Bose–Hubbard model on the breathing kagome lattice at fixed chemical potential: moment bootstrap

Each site of the infinite breathing kagome lattice (up and down triangles share corners) holds any number of bosons, n = b†b. A site has 2 up bonds and 2 down bonds.
H = −Σ_up (b_i†b_j + h.c.) − ¼ Σ_down (b_i†b_j + h.c.) + (3/2) Σ n_i(n_i − 1) − (7/2) Σ n_i.
Bound e, the lowest energy per site over all particle numbers.

Bounds and proved ranges are rounded outwards (lower ends down, upper ends up). Gaps come from the rounded bounds.

For a first lower bound, dropping (b_i − b_j)†(b_i − b_j) ≥ 0 from every bond leaves (3/2)n(n − 1) − 6n on each site. For n = 0, 1, 2, … this convex function starts 0, −6, −9, −9, −6, so e ≥ −9.

Trial states give the upper bounds −7.378 from a mean-field product with ⟨n⟩ = 2.31 and |⟨b⟩| = 1.43; −7.529 from a product of clusters of 3 sites.

The bootstrap works with the moments of a large periodic lattice's ground state, which stays a ground state when averaged over the space group, complex conjugation and the global phase. Let 1 be a neighbour of site 0 across an up bond and 2 be a neighbour across a down bond, and average over the choices. Then
e = −(7/2)⟨n⟩ + (3/2)⟨b†²b²⟩ − 2⟨b₀†b₁⟩ − ½⟨b₀†b₂⟩.
Minimizing this under constraints that the ground state obeys gives a lower bound. For any operators O, the matrix ⟨O†O′⟩ is positive (positivity), and ⟨[H, O]⟩ = 0 (stationarity). As no O can lower the energy, the matrix G(O, O′) = ½⟨O†[H, O′] + O′†[H, O]⟩ is positive too (stability). For example,
G(b, b) = (7/2)⟨n⟩ − 3⟨b†²b²⟩ + 2⟨b₀†b₁⟩ + ½⟨b₀†b₂⟩
G(b†, b†) = −7/2 + (5/2)⟨n⟩ + 3⟨b†²b²⟩ − 2⟨b₀†b₁⟩ − ½⟨b₀†b₂⟩
G(n, n) = 2⟨b₀†b₁⟩ + ½⟨b₀†b₂⟩
G(b², b²) = 4⟨b†²b²⟩ − 6⟨b†³b³⟩ + 4⟨b₀†²b₀b₁⟩ + ⟨b₀†²b₀b₂⟩
G(b†b², b†b²) = ½⟨b†²b²⟩ − (11/2)⟨b†³b³⟩ − 3⟨b†⁴b⁴⟩ + 4⟨b₀†²b₀b₁⟩ + ⟨b₀†²b₀b₂⟩ + 2⟨b₀†³b₀²b₁⟩ + ½⟨b₀†³b₀²b₂⟩
G(b†², b†²) = −8 + 20⟨n⟩ + 32⟨b†²b²⟩ + 6⟨b†³b³⟩ − 8⟨b₀†b₁⟩ − 2⟨b₀†b₂⟩ − 4⟨b₀†²b₀b₁⟩ − ⟨b₀†²b₀b₂⟩
G(b, b†b²) = ½⟨b†²b²⟩ − 3⟨b†³b³⟩ + 2⟨b₀†²b₀b₁⟩ + ½⟨b₀†²b₀b₂⟩

The first rung is positivity for the operators 1, b₀², b₀³, and b, b† and n on site 0 and its 4 neighbours. Later rungs add stationarity and stability, which grow with the moments in use, and these groups of operators with their adjoints (not counting any that the first rung has):
hops (8 operators): b_i†b_j, n_j on bonds at site 0
far (44 operators): b within three steps
two-step (28 operators): b_i†b_k for two-step paths that contain site 0, other than the hops
cubics (42 operators): b_i, n_i b_i, n_i b_j, b_i†b_j² on the hops' bonds
pairs (17 operators): b_i², b_i b_j there
quartics (25 operators): b_i†²b_i², b_i†²b_i b_j, n_i n_j there
integers: ⟨O†(n₀ − m)(n₀ − m − 1)O′⟩ is positive, for m = 0…3 and O of degree 2 or less
Each dual certificate is checked in interval arithmetic. Its residual is controlled by a priori bounds ⟨b†ᵏbᵏ⟩ ≤ 3.0, 6.0, 11, 15, … for k = 1, 2, …, which follow from G(bᵏ, bᵏ) ≥ 0.

Each row keeps the earlier constraints. Where there was a choice, the first column shows the gap that each candidate would leave, and the best was taken. Gaps to −7.529 are relative to the size of the best trial state's hopping energy, which is 5.22.
gap if added | added | moments | largest matrix | e ≥ | gap | seconds (other candidates excluded)
– | first rung | 11 | 6 | −9.376 | 35% | 0.03
– | stationarity and stability | 22 | 6 | −9.376 | 35% | 0.02
hops 5.5%, far 35%, two-step 9.0%, cubics 8.7%, pairs 35%, quartics 25%, integers 28% | hops | 114 | 14 | −7.815 | 5.5% | 0.06
far 5.5%, two-step 4.3%, cubics 3.7%, pairs 4.0%, quartics 3.1%, integers 5.5% | quartics | 283 | 39 | −7.689 | 3.1% | 0.2
far 3.0%, two-step 2.3%, cubics 2.6%, pairs 3.0%, integers 3.0% | two-step | 510 | 67 | −7.647 | 2.3% | 0.5
far 2.2%, cubics 1.8%, pairs 2.2%, integers 2.3% | cubics | 842 | 67 | −7.624 | 1.8% | 2
far 1.3%, pairs 1.8%, integers 1.8% | far | 1541 | 67 | −7.597 | 1.3% | 6
pairs 1.3%, integers 1.3% | pairs | 1541 | 67 | −7.597 | 1.3% | 8
– | integers | 1563 | 67 | −7.597 | 1.3% | 9
The last rung has 215 stationarity equations. Its gap is 3.7%* without quartics, 3.0% without stability, 2.2% without cubics, 1.8% without far, 1.8% without hops, 1.7% without two-step, 1.4% without stationarity and still 1.3% without integers or without pairs. An asterisk means that the solver stalled short of the optimum, and the entry is the best that was certified with those constraints or some of them.

Some optimal moments of the first and last rungs follow. They are uncertified, and quantities at an optimum use their unrounded values. Extremizing a moment on the last rung, with the energy held below the best trial state's, proves a range for it. A dash marks a first-rung moment that isn't in e, or a range that wasn't calculated.
moment | first rung | last rung | proved range
⟨n⟩ | 2.50 | 2.33 | 2.24 to 2.41
⟨b†²b²⟩ | 3.75 | 3.87 | 3.56 to 4.19
⟨b₀†b₁⟩ | 2.50 | 2.14 | 2.04 to 2.22
⟨b₀†b₂⟩ | 2.500 | 1.959 | –
⟨n₀n₁⟩ | – | 5.190 | –
⟨b†³b³⟩ | – | 4.243 | –
At the last optimum, G(b, b†b²)² ≤ G(b, b) G(b†b², b†b²) reads 0.534² ≤ 1.80 × 4.01. The density is strictly between 2 and 3, which excludes a Mott insulator of integer filling. Maximizing e under the same constraints, with no trial state, gives e ≤ −5.277. In all, −7.597 ≤ e ≤ −7.529. Fitted to the last rung's moments, the operator A ≈ b₀ + 0.47n₀b₀ − 0.62 Σ_up b_j − 0.14 Σ_down b_j + 0.059n₀ Σ_up b_j + 0.016n₀ Σ_down b_j − 0.17 Σ_up n_j b_j − 0.016 Σ_down n_j b_j has ⟨A†A⟩ = 0.0038 before rounding, against 2.3 for its first term alone, so its square is a nearly tight constraint.

With stationarity, stability, hops, quartics and two-step added, at other chemical potentials:
coefficient of Σ n | e ≥ | trial state's e | ⟨n⟩
−2 | −4.530 | −4.430 | 1.58 to 1.94
−11/4 | −6.00 | −5.88 | 1.84 to 2.20
−17/4 | −9.50 | −9.36 | 2.36 to 2.72
−5 | −11.54 | −11.39 | 2.62 to 2.98